¹⁰⁶Sn in the d5/2–g7/2–s1/2–d3/2–h11/2 shell model with a surface delta force

¹⁰⁶Sn is modelled as six neutrons outside an inert ¹⁰⁰Sn core, in the finite basis of the orbits 1d5/2, 0g7/2, 2s1/2, 1d3/2 and 0h11/2 at ε = 0, 0.2, 2.4, 2.6 and 3 MeV. They interact only through the surface delta force −4πA δ(Ω₁₂), with all radial integrals set to 1 and A = 0.25 MeV. Bound the ground-state energy E, the lowest of 61,760 levels.

Bounds are rounded outwards (lower ones down, upper ones up). Gaps come from the printed numbers, and each set of other percentages is rounded to sum to 100%, counting any unlisted rest.

Some diagonal elements of the interaction V, in MeV:
d5/2–d5/2, J = 0, 2, 4: −0.75, −0.17, −0.07
d5/2–g7/2, J = 1…6: 0, −0.06, 0, −0.13, 0, −0.35
d5/2–s1/2, J = 2, 3: −0.30, 0
g7/2–g7/2, J = 0, 2, 4, 6: −1.00, −0.24, −0.12, −0.06
g7/2–s1/2, J = 3, 4: 0, −0.22
s1/2–s1/2, J = 0: −0.25
Between J = 0 pairs in d5/2, g7/2, s1/2, d3/2, h11/2, V ≈ [−0.75, −0.87, −0.43, −0.61, −1.06; −0.87, −1.00, −0.50, −0.71, −1.22; −0.43, −0.50, −0.25, −0.35, −0.61; −0.61, −0.71, −0.35, −0.50, −0.87; −1.06, −1.22, −0.61, −0.87, −1.50].

Average over all determinants of (d5/2)⁶. Pair counts times means of the unrounded V are 15·(−0.150) for d5/2–d5/2. With Σε = 0, this centroid, which E can't exceed, is about −2.25.

H is the sum over 15 pairs of V + (ε₁ + ε₂)/5, whose lowest eigenvalues are at least −3.416 (J = 0⁺), −1.503 (J = 2⁺), −0.774 (J = 4⁺) and −0.397 (J = 6⁺). So E ≥ 15·(−3.416) ≥ −51.24. By Yang's bound one pair state holds at most 6·28/(2·32) = 21/8 pairs, so filling the multiplets gives E ≥ (21/8)·(−3.416) + (99/8)·(−1.503) ≥ −27.57.

Minimizing ⟨H⟩ over two-body density matrices that obey necessary conditions gives a lower bound. Coupled to good angular momentum, the matrix has 160 entries. D, Q and G require ⟨O†O⟩ ≥ 0 for O = aa, a†a† and a†a, and T1 and T2 require ⟨O†O + OO†⟩ ≥ 0 for a†a†a† and a†a†a, in blocks labelled by the rank and parity of O. Where a row's optimum clearly violates a block not yet imposed, one is named.
conditions | blocks, largest size | E ≥ | gap | violated eigenvalue | time
D | 17, 9 | −51.234 | 1068% | G(1⁺): −1.0 | 40 ms
DQ | 34, 9 | −51.234 | 1068% | G(1⁺): −1.0 | 80 ms
DG | 37, 14 | −6.555 | 2.7% | T2(5/2⁺): −0.048 | 0.1 s
DQG | 54, 14 | −6.555 | 2.7% | T2(5/2⁺): −0.048 | 0.2 s
+T1 | 81, 37 | −6.555 | 2.7% | T2(5/2⁺): −0.048 | 1 s
+T2 | 112, 118 | −6.470 | 0.64% | – | 18 s
From above, Hartree–Fock (0.2 s) gives −2.671, seniority 0 (29 states, 40 ms) gives −6.432 and diagonalization in the better parity sector (31,124 states, 1 s) gives −6.443. So −6.470 ≤ E ≤ −6.443 MeV, with the lower bound from the +T2 row, whose own certificate isn't printed. Gaps to that upper bound are shares of 4.193 MeV, the trial state's gain below the centroid.

In the trial state, the DQG certificate's squares make up its gap of 0.112 MeV (D 79%, G 21%). Of its 20 G blocks, these matter most. Listed, from unrounded values, are the lowest eigenvalue at the DQ optimum, the MeV lost if the block is dropped, its squares' value in the trial state, and the main transitions in its leading square.
block | eigenvalue | loss | value | transitions
(1⁺) | −1.01 | 2.7 | 0.001 | 71% h11/2→h11/2, 13% d5/2→d5/2, 5% g7/2→d5/2
(3⁺) | −1.01 | 0.98 | 0.004 | 39% h11/2→h11/2, 13% s1/2→g7/2, 10% d5/2→d5/2
(5⁺) | −1.01 | 0.28 | 0.002 | 73% h11/2→h11/2, 9% d5/2→d5/2, 8% g7/2→d5/2
(3⁻) | −0.74 | 0.049 | 0.004 | 61% h11/2→d5/2, 31% h11/2→g7/2, 5% d5/2→h11/2
(2⁻) | −0.72 | 0.032 | 0.003 | 91% h11/2→g7/2, 9% g7/2→h11/2
(2⁺) | −0.99 | 0.019 | 0.002 | 22% d3/2→g7/2, 18% g7/2→d5/2, 18% d3/2→d5/2
(4⁺) | −0.99 | 0.014 | 0.001 | 30% d3/2→d5/2, 22% s1/2→g7/2, 22% g7/2→d5/2
(4⁻) | −0.74 | 0.013 | 0.002 | 29% h11/2→d3/2, 29% h11/2→g7/2, 23% d3/2→h11/2

The orbits' occupations (uncertified), and the number of pairs in the fullest J = 0 state, with I the total spin:
optimum | d5/2 | g7/2 | s1/2 | d3/2 | h11/2 | pairs | ⟨I²⟩
DQ | 1.51 | 1.93 | 0.31 | 0.59 | 1.66 | 15.00 | −421.3
DQG | 2.66 | 2.66 | 0.10 | 0.17 | 0.41 | 2.27 | 0.0
+T1 | 2.66 | 2.66 | 0.10 | 0.17 | 0.41 | 2.27 | 0.0
+T2 | 2.60 | 2.73 | 0.09 | 0.17 | 0.41 | 2.29 | 0.2
Hartree–Fock | 2.87 | 2.96 | 0.06 | 0.11 | 0 | 0.42 | 21.1
seniority 0 | 2.56 | 2.75 | 0.10 | 0.17 | 0.42 | 2.31 | 0
diagonalization | 2.57 | 2.75 | 0.10 | 0.17 | 0.41 | 2.30 | 0

The lowest level of each of these spins, with the same H, has these two lower bounds and upper bound:
I | DQG | +T2 | E ≤
0 | −6.56 | −6.46 | −6.44
2 | −6.50 | −6.39 | −4.69
4 | −6.36 | −6.14 | −4.35
6 | −6.12 | −5.70 | −4.34
8 | −5.78 | −5.07 | −2.96
10 | −5.28 | −4.26 | −2.75
Above the I = 0 level, I = 2 lies at 0.05 to 1.77, I = 4 lies at 0.30 to 2.11 and I = 6 lies at 0.74 to 2.12 MeV, and I = 8 and 10 lie above it too.